The head of the 1 ← 0 band of ⁸⁶Sr³⁷Cl

For the ²Σ⁺ state of ⁸⁶Sr³⁷Cl, with electron spin ignored, let ρ = r/(2.606 Å) > 0 be the scaled bond length and z = 1 − 1/ρ. At rotational quantum number J, in cm⁻¹,

H_J = 0.09604(−d²/dρ² + J(J + 1)/ρ²) + V, V = 212800z² − 263000z³ − 142000z⁴ + 132000z⁵ + 11000000z⁶.

The constant B = 0.09604 belongs to the reduced mass 25.845 u. V was fitted to CCSD(T)/def2-TZVPP energies from 2.35 to 2.96 Å (rms error 0.7 cm⁻¹ about its unrounded minimum) and made to keep a single well outside that range; the rounded numbers define H_J.

Its eigenvalues are E(v, J), v = 0, 1, …. The R branch has lines R(J) = E(1, J + 1) − E(0, J). Find a J at which they stop rising and turn back, and prove it. All claims are about this model, not about experiment.

Bounds, including derived ones, are rounded outwards (lower ones down, upper ones up). Widths come from the rounded bounds, not all of which are printed.

An uncertified grid solution has rotational constants B₀ = 0.0958234 and B₁ = 0.0953901. With m = J + 1 the lines are then near 283.93 + 0.1912135m − 0.0004333m², highest at J ≈ 219.6. The centrifugal term −4Dm³, with D = 0.09604²/212800 = 4.33×10⁻⁸, moves this to 196.3, and the grid's own lines peak at J = 193. A proof needs opposite signs for

R(193) − R(192) = E(1, 194) − E(1, 193) − E(0, 193) + E(0, 192),
R(194) − R(193) = E(1, 195) − E(1, 194) − E(0, 194) + E(0, 193).

Upper bounds alone decide neither. Sharp lower bounds up to v = 1 need a rough one on v = 2. Sturm's theorem gives V ≥ 168000(z + 0.0028)² − 7 on z < 1. This Kratzer potential has the exact levels 168000·1.0028²·(1 − g/n²) − 7, with g = 168000/0.09604 = 1749271.14 and n = v + ½ + √(g + (J + ½)²). Hence E(2, 192) ≥ 4114.7 (n = 1339.035591), E(2, 193) ≥ 4150.3 (n = 1339.179987), E(2, 194) ≥ 4186 (n = 1339.325115) and E(2, 195) ≥ 4221.9 (n = 1339.470975).

At J = 194, the 2 functions ρ^(1449 + k) exp(−1420ρ), k = 0, 1, have Ritz values θ = 3705.337, 3972.787, rounded up. The residuals (H − θᵢ)φᵢ of the Ritz vectors have the Gram matrix

G ≈ [16.10, −3.563; −3.563, 61.76].

The distances to 4186 are d = 480.7, 213.2. Lehmann's lower bounds are the eigenvalues of the matrix form of Temple's formula,

θᵢδᵢⱼ − Gᵢⱼ/√(dᵢdⱼ) ≈ [3705.303, 0.011; 0.011, 3972.497],

namely E(0, 194) ≥ 3705.303 and E(1, 194) ≥ 3972.497.

The table's first two rows take their upper bounds from ρ^1449 to ρ^1450, times exp(−1420ρ), and each later row adds one power at either end. Widths of enclosures are relative to 2B = 0.19208, the spacing of lines near the band's origin. Bounds that are not printed are kept to 7 decimals. Lehmann's times leave out optimizing the Kratzer potential and the exponents.

lower bounds | width of E(0, 194) | width of E(1, 194) | R(193) − R(192) | R(194) − R(193) | time
Kratzer | 6480% | 17200% | [−46, 46] | [−46, 46] | 300 ms
Lehmann, 2 functions | 18% | 151% | [−0.34, 0.33] | [−0.33, 0.34] | 30 ms
Lehmann, 4 functions | 0.12% | 149% | [−0.29, 0.29] | [−0.29, 0.29] | 30 ms
Lehmann, 6 functions | 0.0069% | 0.11% | [0.00087, 0.00133] | [−0.00023, 0.00021] | 30 ms
Lehmann, 8 functions | 0.00010% | 0.00099% | [0.0010961, 0.0010996] | [−0.0000123, −0.0000077] | 40 ms
Lehmann, 10 functions | 5.2×10⁻⁵% | 5.2×10⁻⁵% | [0.0010978, 0.0010983] | [−0.0000101, −0.0000096] | 40 ms
Lehmann, 12 functions | 5.2×10⁻⁵% | 5.2×10⁻⁵% | [0.0010978, 0.0010982] | [−0.0000101, −0.0000097] | 60 ms

Both signs are first decided with 8 functions. The last row gives

J | E(0, J) | E(1, J + 1) | R(J)
192 | [3633.6821294, 3633.6821295] | [3936.9774538, 3936.9774539] | [303.2953243, 303.2953245]
193 | [3669.4133973, 3669.4133974] | [3972.7098197, 3972.7098198] | [303.2964223, 303.2964225]
194 | [3705.3165804, 3705.3165805] | [4008.6129929, 4008.6129930] | [303.2964124, 303.2964126]

So the R branch of ⁸⁶Sr³⁷Cl turns back at J = 193, about 19.4 cm⁻¹ above the band's origin. The rigid estimate 219.6 is 27 lines too late, and the corrected one, 196.3, is 3 lines too late.

Gaps and ratios use the printed bounds unless stated. Intermediate decimals and uncertified values are each rounded from full precision.